An infinite flat honeycomb sheet of SrTe, with a cell of 9.7 bohr and model ions

The sheet has two axes of 9.7 bohr at 120°, and each cell holds Sr at (1/3, 2/3, 0) and Te at (2/3, 1/3, 0), given as two fractions of those axes and a height z in bohr. The atoms are clamped model ions, with Z = 2, r_c = 1.95 for Sr, and Z = 6, r_c = 1 for Te. They repel as point charges, and attract an electron by −Z[erf(2r/r_c + 2) + erf(2r/r_c − 2)]/2r. Electrons, N = 8 per cell, move in all of three-dimensional space with kinetic energy p²/2 and repulsion 1/r (atomic units). Bound the ground-state energy per cell, e, in the limit of large periodic supercells.

Bounds are rounded outwards (lower ones down, upper ones up). Gaps and percentages come from the printed numbers.

From below. Replace the repulsion by erf(r/s)/r with s = 1.8, which is smaller and has a positive Fourier transform. Its energy then lies above its tangent at any reference charge (Onsager). Neutralize each ion by Gaussian clouds ∝ exp(−r²/w²), with the charges Sr 2 (w = 3.7); Te 6 (w = 1.8). The electrons become independent, and a cloud of charge q adds q erf(r/√(w² + s²))/r to its ion's potential, which makes it short-ranged:

r | 0.5 | 1 | 2 | 3 | 5
Sr | 0.48 | 0.37 | −0.021 | −0.16 | −0.034
Te | 1.7 | −0.47 | −0.79 | −0.19 | −0.0066

The constants per cell are −N/(s√π) = −2.508 for the electrons' self-energy, −6.923 for the clouds', and 0.517 from the leftover repulsions Σqq′ erfc(d/√(w² + w′² + s²))/d between sites at distance d. They come from these pairs, at unrounded d:

pair | d | number per cell | energy
Sr–Te | 5.600 | 3 | 0.500
Sr–Sr | 9.700 | 3 | 0.016
Sr–Te | 11.20 | 3 | 0.001
others | – | – | 0.0001

Neumann walls can only lower the levels, so cut space at a centred slab of thickness 11. Outside it the potential exceeds −0.025, so nothing there lies below the Fermi level, −0.146. Each screened ion's potential is negative from the walls on, so adding its mirror images lowers the potential inside and makes it periodic. Those bands are certified with 1751 cosine and plane waves, where a Schur complement for the others costs 0.0036, and on 100 k-points, where concavity in k costs 0.0075. With both allowances they sum to at least −1.970, and the occupied ones, with all but the farthest waves' part of that complement, are:

band | parity | near k = 0 | sampled range | electrons | energy
1 | even in z | −0.481 | −0.481 to −0.478 | 2 | −0.958
2 | even in z | −0.161 | −0.192 to −0.161 | 2 | −0.365
3 | even in z | −0.161 | −0.180 to −0.161 | 2 | −0.339
4 | odd in z | −0.157 | −0.157 to −0.146 | 2 | −0.300
The energies total −1.962. Concavity, the farthest waves and rounding take off another 0.008.

From above. Take Bloch orbitals that vanish on the walls (1600 waves, periodic parts frozen around each of 25 k-points). Confining the electric field to the slab can only raise its energy (Thomson), which bounds the electrostatics by an Ewald sum over mirror images, whose cores only repel. The freezing damps exchange at separation r by no more than a factor 1 − (r/23)², and what lies beyond is negative and dropped.

trial state | kinetic | ions and Hartree ≤ | exchange ≤ | e ≤ | time
unpolarized | 2.861 | −9.714 | −2.049 | −8.90 | 7 s

The lower bound depends on the clouds as follows, each with its own s. The sums list the three constants in the order above, and gaps are relative to the trial state's exchange energy.

clouds | s | constants + bands | e ≥ | gap to −8.90, over 2.049 | time
points (w = 0) | 2.6 | −1.736 − 8.680 + 0.015 − 1.583 | −11.99 | 151% | 3 s
Sr 2 (w = 3.7); Te 6 (w = 1.8) | 1.8 | −2.508 − 6.923 + 0.517 − 1.970 | −10.89 | 97% | 3 s

At fixed clouds, s trades two losses, measured here in the best trial state: the dropped repulsion erfc(r/s)/r, mirror images included, and the energy of the density's fluctuations about its mean.

s | dropped repulsion | fluctuations | constants + bands | e ≥
0.81 | 0.180 | 3.68 | −5.572 − 8.029 + 0.391 − 0.378 | −13.59
1.3 | 0.461 | 1.76 | −3.472 − 7.524 + 0.441 − 0.778 | −11.34
1.8 | 0.862 | 0.990 | −2.508 − 6.923 + 0.517 − 1.970 | −10.89
2.2 | 1.24 | 0.673 | −2.052 − 6.434 + 0.598 − 3.181 | −11.07
2.7 | 1.76 | 0.445 | −1.672 − 5.857 + 0.723 − 4.773 | −11.58

The walls can also be moved in. The spreads are the electrons' uncertified rms z.

slab | potential outside ≥ | e ≥ (Neumann) | spread | e ≤ (Dirichlet) | spread
7 | −0.23 | −11.27 | some at the floor | −8.61 | 1.30
9 | −0.073 | −10.93 | 1.57 | −8.84 | 1.46
11 | −0.025 | −10.89 | 1.55 | −8.90 | 1.55

So −10.89 ≤ e ≤ −8.90, a gap of 0.249 per electron. Per cell it is 97% of the trial exchange energy and 22% of the upper bound's size. Narrowing the slab to 7 costs 0.38 below and 0.29 above, and there the proved floor outside, which is not sharp, limits the Fermi level. At s = 1.8 the two losses make up 43.3% and 49.7% of the gap, and the band sum's allowances 0.6%, which leaves 6.4% for the rest.